Which solvable potential comes closest to a Cornell potential with a Gaussian contact term for bottom–charm mesons?

In the continuum in three dimensions, H = −0.4∇² + V(r), in GeV and GeV⁻¹, for a reduced mass of 1.25, with V(r) = −0.5/r + 0.18r + 0.2e^(−r²). With n radial nodes, bound the levels (n = 0, ℓ = 1), (n = 1, ℓ = 0), (n = 1, ℓ = 1) and (n = 2, ℓ = 0) by pointwise comparison with solvable potentials. Errors, in brackets, are relative to the kinetic energy.

Bounds are rounded outwards (lower ones down, upper ones up). Errors and the gap come from the printed numbers.

Let U be V plus the centrifugal term. If U − W ≥ c everywhere, min–max puts each level above c plus W's level, and U − W ≤ c puts it below. Each c is proved in interval arithmetic, for rounded parameters. Only some of the forms tried are listed. On each side the last is the best, leaving aside any that barely improves on a simpler one. Errors are measured from the middle of the node count's interval.

For n = 0, ℓ = 1, U = −0.5/r + 0.18r + 0.2e^(−r²) + 0.8/r², and a validated node count gives 0.58623 < E < 0.58624, with a kinetic energy near 0.333.
- The Coulomb form, W = 0.4[s(s − 1)/r² − b/r], has the level 0.4[−b²/(2n + 2s)²]. With s = 2 and b = 3.49: W = 0.8/r² − 1.396/r and U − W ≥ 0.8044, tightest at r ≈ 2.3. Adding 0.4[−(3.49/4)²] ≈ −0.3045 gives E ≥ 0.499 (26%).
- The Pöschl–Teller form, W = 0.4[α²s(s − 1)/sinh²(αr) − α²b(b + 1) sech²(αr)], has the level 0.4[−α²(b − s − 2n)²] if b > s + 2n. With α = 0.26, s = 1.78 and b = 6.04: W = 0.037542336/sinh²(0.26r) − 1.149784064 sech²(0.26r) and U − W ≥ 1.06961, tightest at r ≈ 1.5 and 3.4. Adding 0.4[−(0.26·4.26)²] ≈ −0.490711 gives E ≥ 0.5788 (2.2%).
- From below, the search found no gain from moving s away from 2 in the Coulomb form.
- The oscillator form, W = 0.4[s(s − 1)/r² + b²r²], has the level 0.4[b(4n + 2s + 1)]. With s = 2 and b = 0.334: W = 0.8/r² + 0.0446224r² and U − W ≤ −0.0241, tightest at r ≈ 2.7. Adding 0.4[0.334·5] ≈ 0.6680 gives E ≤ 0.644 (17%).
- The trigonometric Rosen–Morse form, W = 0.4[s(s − 1)α²/sin²(αr) − bα cot(αr)], has the level 0.4[−b²/(2n + 2s)² + α²(n + s)²] inside a wall at π/α. With α = 0.37, s = 2.53 and b = 3.93: W = 0.211970484/sin²(0.37r) − 0.58164 cot(0.37r) and U − W ≤ 0.4882, tightest at r ≈ 1.5 and 3.4. Adding 0.4[0.9361² − (3.93/5.06)²] ≈ 0.1092 gives E ≤ 0.598 (3.5%).
- From above, the search found no gain from moving s away from 2 in the oscillator form.
The gap is 5.8%. This is how far the two best curves lie from U:
r | 0.98 | 1.6 | 2.5 | 3.6 | 4.8
probability inside r | 2% | 14% | 49% | 85% | 98%
Pöschl–Teller, below | 0.0185 | 0.0007 | 0.0055 | 0.0003 | 0.0338
trigonometric Rosen–Morse, above | 0.0641 | 0.0005 | 0.0038 | 0.0003 | 0.0359

For n = 1, ℓ = 0, U = −0.5/r + 0.18r + 0.2e^(−r²), and a validated node count gives 0.7376 < E < 0.7377, with a kinetic energy near 0.405.
- Coulomb, with s = 1 and b = 3.49: W = −1.396/r and U − W ≥ 0.8044, tightest at r ≈ 2.3. Adding 0.4[−(3.49/4)²] ≈ −0.3045 gives E ≥ 0.499 (59%).
- Pöschl–Teller, with α = 0.36, s = 0.68 and b = 4.67: W = −0.011280384/sinh²(0.36r) − 1.372666176 sech²(0.36r) and U − W ≥ 0.8687, tightest at r ≈ 0.35 and 3.7. Adding 0.4[−(0.36·1.99)²] ≈ −0.2053 gives E ≥ 0.663 (18%).
- Oscillator, with s = 1 and b = 0.278: W = 0.0309136r² and U − W ≤ 0.1086, tightest at r ≈ 3.6. Adding 0.4[0.278·7] ≈ 0.7784 gives E ≤ 0.887 (37%).
- Trigonometric Rosen–Morse, with α = 0.48, s = 1.17 and b = 1.93: W = 0.018330624/sin²(0.48r) − 0.37056 cot(0.48r) and U − W ≤ 0.4395, tightest at r ≈ 0.56 and 4.0. Adding 0.4[1.0416² − (1.93/4.34)²] ≈ 0.3549 gives E ≤ 0.795 (14%).

For n = 1, ℓ = 1, U = −0.5/r + 0.18r + 0.2e^(−r²) + 0.8/r², and a validated node count gives 0.9900 < E < 0.9901, with a kinetic energy near 0.434.
- Coulomb, with s = 2 and b = 5.74: W = 0.8/r² − 2.296/r and U − W ≥ 1.1371, tightest at r ≈ 3.2. Adding 0.4[−(5.74/6)²] ≈ −0.3661 gives E ≥ 0.771 (50%).
- Pöschl–Teller, with α = 0.19, s = 1.75 and b = 9.9: W = 0.0189525/sinh²(0.19r) − 1.5582204 sech²(0.19r) and U − W ≥ 1.5215, tightest at r ≈ 1.3 and 5.1. Adding 0.4[−(0.19·6.15)²] ≈ −0.5462 gives E ≥ 0.975 (3.5%).
- Oscillator, with s = 2 and b = 0.248: W = 0.8/r² + 0.0246016r² and U − W ≤ 0.2031, tightest at r ≈ 4.2. Adding 0.4[0.248·9] ≈ 0.8928 gives E ≤ 1.096 (24%).
- Trigonometric Rosen–Morse, with α = 0.31, s = 2.66 and b = 4.87: W = 0.169735664/sin²(0.31r) − 0.60388 cot(0.31r) and U − W ≤ 0.6749, tightest at r ≈ 1.4 and 5.1. Adding 0.4[1.1346² − (4.87/7.32)²] ≈ 0.3379 gives E ≤ 1.013 (5.3%).

For n = 2, ℓ = 0, U = −0.5/r + 0.18r + 0.2e^(−r²), and a validated node count gives 1.1196 < E < 1.1197, with a kinetic energy near 0.497.
- Pöschl–Teller, with α = 0.25, s = 0.65 and b = 7.9: W = −0.0056875/sinh²(0.25r) − 1.75775 sech²(0.25r) and U − W ≥ 1.2942, tightest at r ≈ 0.37 and 5.2. Adding 0.4[−(0.25·3.25)²] ≈ −0.2641 gives E ≥ 1.030 (18%).
- Oscillator, with s = 1 and b = 0.226: W = 0.0204304r² and U − W ≤ 0.2895, tightest at r ≈ 4.9. Adding 0.4[0.226·11] ≈ 0.9944 gives E ≤ 1.284 (33%).
- Trigonometric Rosen–Morse, with α = 0.34, s = 1.52 and b = 3.29: W = 0.036548096/sin²(0.34r) − 0.44744 cot(0.34r) and U − W ≤ 0.725, tightest at r ≈ 0.75 and 5.8. Adding 0.4[1.1968² − (3.29/7.04)²] ≈ 0.4856 gives E ≤ 1.211 (18%).

By these comparisons, the step from (n = 0, ℓ = 1) up to (n = 1, ℓ = 0) is between 0.06 and 0.22, which proves their order.